A bulk donor with uniaxial chiral spin–orbit coupling

In effective atomic units, H = ½p² + 1.5(σ_xp_x + σ_yp_y) + 0.2σ_zp_z − 1/r, with Pauli matrices σ. Enclose E, the lowest level with J_z = L_z + σ_z/2 = 5/2, in the 3D continuum.

Bounds are rounded outwards (lower ones down, upper ones up), and each ε up to which W ≥ 0 is proved is rounded down. Gaps and percentages come from the printed numbers.

Without the attraction, H₀ has the lowest band ½p² − √((1.5p_x)² + (1.5p_y)² + (0.2p_z)²). Its minimum is at |p| = 1.5, where the energy is E₀ = −1.5²/2 = −1.125.

Absorbing the coupling into a matrix gauge field costs at most (0.04 + 2.25 + 2.25)/2, so the diamagnetic inequality gives E ≥ −0.5 − 2.27 = −2.77. Giving 0.09p² to the attraction puts its lowest level in this sector, n = 3, at −(1/18)/0.18. Then the band of H₀ − 0.09p² starts at −1.5²/1.64 = −225/164. Together, E ≥ −1.6806. From above, the trial function r² e^(−λr) with nℓ, m, spin = 3d, 2, ↑ has ⟨H⟩ = 0.5λ² − (1/3)λ, and λ = 0.33 gives E ≤ −0.0555.

To prove E ≥ ε, show that H − ε has no negative eigenvalue. For a share t of the kinetic energy, write H − ε = [t(p² + λ²)/2 − 1/r] + W. The bracket is diagonal in the Sturmians, which are Coulomb functions with the common exponent λ and ⟨1/r⟩ = 1, here times i^ℓ. Its entries are tλn − 1, with n = radial nodes + ℓ + 1, so only the first few are negative. If W ≥ 0, then W ≥ WP(PWP)⁻¹PW for any projector P (Aronszajn), and with P on a few Sturmians that leaves a finite matrix. For one function φ, with w = ⟨s, Wφ⟩ on each Sturmian s, the determinant changes sign, so that one negative eigenvalue is lifted, if ⟨φ, Wφ⟩ + Σw²/(tλn − 1) < 0. Sturmians left out of a table have w = 0.

Take t = 0.16, λ = 1.8 and ε = −1.6. Then the band of H₀ − 0.08p² starts at −1.5²/1.68 = −75/56. That is at least ε + tλ²/2 = −1.3408, so W ≥ 0. For the single Sturmian φ with nℓ, m, spin = 3d, 2, ↑,
  Wφ = [4.536/r − 0.02 + 1.5(σ_xp_x + σ_yp_y) + 0.2σ_zp_z]φ.
The table has each operator's element between s and φ at λ = 1. By scaling, w is their sum with the weights −0.02/1.8 ≈ −0.011111, 1.5 and 0.2, plus 4.536 for s = φ.
s (nℓ, m, spin) | overlap | σ_xp_x + σ_yp_y | σ_zp_z | w | tλn − 1 | w²/(tλn − 1)
3d, 2, ↑ | 3 | 0 | 0 | 4.503 | −0.136 | −149.1
4d, 2, ↑ | −√6/2 | 0 | 0 | 0.01361 | 0.152 | 0.0012
4f, 3, ↓ | 0 | −3 | 0 | −4.500 | 0.152 | 133.2
4f, 2, ↑ | 0 | 0 | √6/2 | 0.2449 | 0.152 | 0.3946
The last column and ⟨φ, Wφ⟩ = 4.503 add up to −11 < 0. That lifts the bracket's only negative entry, so E ≥ −1.6.

Now P takes all Sturmians with n ≤ N. The upper bound is Rayleigh–Ritz's in the same shells, with its own λ, and both are checked in interval arithmetic.
N | functions | λ | t | lower | upper | gap/binding | seconds, given λ
3 | 1 | 1.8 | 0.16 | −1.60 | 0.0 | 5.1 | 0.008
4 | 4 | 1.8 | 0.141 | −1.55 | −1.26 | 0.92 | 0.009
5 | 9 | 1.8 | 0.13 | −1.504 | −1.33 | 0.55 | 0.008
7 | 25 | 1.8 | 0.115 | −1.462 | −1.419 | 0.14 | 0.01
9 | 49 | 1.8 | 0.11 | −1.4466 | −1.4367 | 0.031 | 0.01
12 | 100 | 1.8 | 0.109 | −1.44219 | −1.44132 | 0.0027 | 0.03
16 | 196 | 1.8 | 0.109 | −1.441777 | −1.441747 | 9.5e-5 | 0.07
22 | 400 | 1.8 | 0.109 | −1.44176334 | −1.44176319 | 4.7e-7 | 0.3
The binding energy obeys 0.31676319 ≤ E₀ − E ≤ 0.31676334, and relative gaps use its lower end. The earlier lower bounds fall short of the best upper one by 419% (diamagnetic inequality), 75% (shared kinetic energy) and 50% (one-function projection).

Perturbation theory from −1/18 adds −6.77 (ℓ = 3) at second order. Its total, −6.83, is below the best lower bound by 1700% of the binding energy.

Keeping only the lowest angular momenta, at N = 16 and the same λ, with t searched afresh:
max ℓ | its weight in ψ at N = 22 (uncertified) | lower | upper
2 | 0.3927 | −1.60 | 0.0
3 | 0.4087 | −1.535 | −1.34
4 | 0.0909 | −1.499 | −1.378
5 | 0.0666 | −1.470 | −1.422
6 | 0.0205 | −1.456 | −1.430

At N = 16 and λ = 1.8, a small t leaves more Sturmians with tλn < 1, and a large t makes W ≥ 0 fail sooner:
t | 1/(tλ) | W ≥ 0 is proved up to ε = | lower
0.01 | 55.6 | −1.1526 | none found
0.03 | 18.5 | −1.2084 | none found
0.06 | 9.26 | −1.2941 | −1.44187
0.109 | 5.10 | −1.4393 | −1.441777
0.21 | 2.65 | −1.7643 | −1.765

The best Ritz function's moments (uncertified), with the first trial's in brackets, are ⟨1/r⟩ ≈ 0.425 (0.110), ⟨r⟩ ≈ 2.68 (10.6), ⟨σ_xp_x + σ_yp_y⟩ ≈ −1.64 (0), ⟨σ_zp_z⟩ ≈ −0.00804 (0) and ⟨σ_z⟩ ≈ 0.0188 (1.00).

Other levels, bounded the same way:
sector | level | lower | upper | level − E ≥ | ≤
J_z = 1/2 | 1 | −1.96883 | −1.96881 | −0.52707 | −0.52704
J_z = 3/2 | 1 | −1.57362 | −1.57361 | −0.13186 | −0.13184

Varying a factor on the coupling:
factor | E₀ | binding at least | at most
0.3 | −0.10125 | 0.14421 | 0.14422
0.7 | −0.55125 | 0.25006 | 0.25007
1 | −1.125 | 0.31676 | 0.31677
1.4 | −2.205 | 0.39392 | 0.39394